Critical couplings of the tail 1/r⁶ with interior 3, from Birman–Schwinger traces

In the continuum in three dimensions, H = −∇² − g v(r) (ħ = 1, mass ½), with v(r) = 3 for r < 1 and v(r) = 1/r⁶ beyond. Bound states with ℓ = 0 appear at couplings g₁ < g₂ < …. Bound the first two from the sums Tₙ = Σⱼ gⱼ⁻ⁿ, then repeat for ℓ = 1 and for ℓ = 2.

Bounds are rounded outwards (lower ones down, upper ones up). Percentages come from the printed numbers.

At zero energy and r < 1 the radial function is f, with f″ + 2f′/r = −g v f and f(0) = 1, and for r > 1 the decaying radial function is h/r, with h″ = −g v h and h(∞) = 1. They match when the Jost function D(g) = f h + (f′h − f h′), at r = 1, vanishes. In f = Σ(−g)ⁿfₙ and h = Σ(−g)ⁿhₙ, each order multiplies by v and then turns r^p into r^(p+2)/((p + 2)(p + 3)) inside, and r^(−p) into r^(2−p)/((p − 2)(p − 1)) outside. With D = Σ(−g)ⁿdₙ:

f₁ = r²/2 and h₁ = 1/(20r⁴), so at r = 1, f₁ = 1/2, f₁′ = 1, h₁′ = −1/5
d₁ = 3/2 + 1/4 = 7/4 = 1.75
f₂ = 3r⁴/40 and h₂ = 1/(1440r⁸), so at r = 1, f₂ = 3/40, f₂′ = 3/10, h₂′ = −1/180
d₂ = 3/8 + 7/40 + 1/160 = 89/160 = 0.55625
f₃ = 3r⁶/560 and h₃ = 1/(224640r¹²), so at r = 1, f₃ = 3/560, f₃′ = 9/280, h₃′ = −1/18720
d₃ = 3/80 + 27/800 + 11/2880 + 1/17280 = 6491/86400 ≈ 0.07512731
d₄ = 712787/125798400, d₅ ≈ 0.0002736892

Decimals are shown rounded, and later steps use unrounded values. D is the determinant Π(1 − g/gⱼ) of a positive kernel, so T₁ = d₁, T₂ = d₁T₁ − 2d₂, and so on by Newton's identities:

T₂ = 49/16 − 89/80 = 39/20 = 1.95
T₃ = 273/80 − 623/640 + 6491/28800 = 1199/450 ≈ 2.664444
T₄ = 8393/1800 − 3471/3200 + 45437/345600 − 712787/31449600 = 301957/81900 ≈ 3.686899
T₅ ≈ 5.107926

Positivity means Tₙ^(−1/n) < g₁ < Tₙ₋₁/Tₙ. By Bonferroni's inequalities, the first zero of D cut off at order n is a lower bound for odd n and an upper one for even n. A validated node count gives 0.72169329 < g₁ < 0.72169330, and brackets give each printed bound's relative error, from the middle of that interval.

n | Tₙ^(−1/n) | Tₙ₋₁/Tₙ | zero at order n
1 | 0.571 (21%) | none | 0.571 (21%)
2 | 0.7161 (0.78%) | 0.898 (24%) | 0.751 (4.1%)
3 | 0.72132 (0.052%) | 0.732 (1.4%) | 0.7202 (0.21%)
4 | 0.721663 (0.0042%) | 0.72268 (0.14%) | 0.721743 (0.0069%)
5 | 0.7216906 (0.00037%) | 0.72180 (0.015%) | 0.7216920 (0.00018%)

Four traces also define a 2×2 Ritz problem, (T₁ − gT₂)(T₃ − gT₄) = (T₂ − gT₃)², or g² − 13.93094g + 4877775/511367 = 0. Its roots G₁ ≈ 0.722148 and G₂ ≈ 13.2088 give g₁ ≤ 0.72215, 2.2 times closer than T₃/T₄, and g₂ ≤ 13.21. Taking G₂⁻⁴ ≈ 0.0000329 out of T₄ raises that trace's bound from 0.7216634 to g₁ ≥ 0.7216650, which removes 5.4% of its error. Taking G₁⁻² ≈ 1.9176 out of T₂ gives g₂ ≥ 5.55, which is 13% below the node count's g₂ ≈ 6.3982.

For ℓ = 1, the divisors are (p + 2)(p + 5) and (p − 2)(p + 1), and D = f h + (f′h − f h′)/3:
f₁ = 3r²/10 and h₁ = 1/(28r⁴), so at r = 1, f₁ = 3/10, f₁′ = 3/5, h₁′ = −1/7
d₁ = 1/2 + 1/12 = 7/12 ≈ 0.5833333
f₂ = 9r⁴/280 and h₂ = 1/(2464r⁸), so at r = 1, f₂ = 9/280, f₂′ = 9/70, h₂′ = −1/308
d₂ = 3/40 + 9/280 + 1/672 = 73/672 ≈ 0.1086310
f₃ = r⁶/560 and h₃ = 1/(443520r¹²), so at r = 1, f₃ = 1/560, f₃′ = 3/280, h₃′ = −1/36960
d₃ = 3/560 + 33/7840 + 13/24640 + 1/88704 = 31373/3104640 ≈ 0.01010520
d₄ = 5503/9676800
T₂ = 49/144 − 73/336 = 31/252 ≈ 0.1230159
T₃ = 31/432 − 73/1152 + 31373/1034880 = 5633/145530 ≈ 0.03870680
T₄ = 5633/249480 − 2263/169344 + 31373/5322240 − 5503/2419200 = 56039/4365900 ≈ 0.01283561
Then g² − 33.74963g + 92.19069 = 0, so 2.9710 ≤ g₁ ≤ 2.998 and, from T₂, 9.2 ≤ g₂ ≤ 30.8.

For ℓ = 2, the divisors are (p + 2)(p + 7) and (p − 2)(p + 3), and D = f h + (f′h − f h′)/5:
f₁ = 3r²/14 and h₁ = 1/(36r⁴), so at r = 1, f₁ = 3/14, f₁′ = 3/7, h₁′ = −1/9
d₁ = 3/10 + 1/20 = 7/20 = 0.35
f₂ = r⁴/56 and h₂ = 1/(3744r⁸), so at r = 1, f₂ = 1/56, f₂′ = 1/14, h₂′ = −1/468
d₂ = 9/280 + 11/840 + 1/1440 = 463/10080 ≈ 0.04593254
f₃ = r⁶/1232 and h₃ = 1/(763776r¹²), so at r = 1, f₃ = 1/1232, f₃′ = 3/616, h₃′ = −1/63648
d₃ = 1/560 + 13/10080 + 1/5824 + 1/224640 = 5113/1572480 ≈ 0.003251552
d₄ = 137209/940972032
T₂ = 49/400 − 463/5040 = 193/6300 ≈ 0.03063492
T₃ = 193/18000 − 463/28800 + 5113/524160 = 901/204750 ≈ 0.004400488
T₄ = 901/585000 − 89359/63504000 + 5113/4492800 − 137209/235243008 ≈ 0.0006878094
Then g² − 62.06448g + 352.5382 = 0, so 6.175 ≤ g₁ ≤ 6.33 and, from T₂, 13.3 ≤ g₂ ≤ 55.8.

In these two cases node counts give g₁ ≈ 2.9742 and 6.1976, and g₂ ≈ 11.755 and 18.145, so g₂/g₁ goes from 8.87 to 3.95 and 2.93. Bargmann's 1/T₁ now falls short of g₁ by 42% and 54%, and T₂^(−1/2) by 4.1% and 7.8%. These intervals don't order the second ℓ = 0 level and the first ℓ = 2 level, which the node count puts at g ≈ 6.3982 and 6.1976.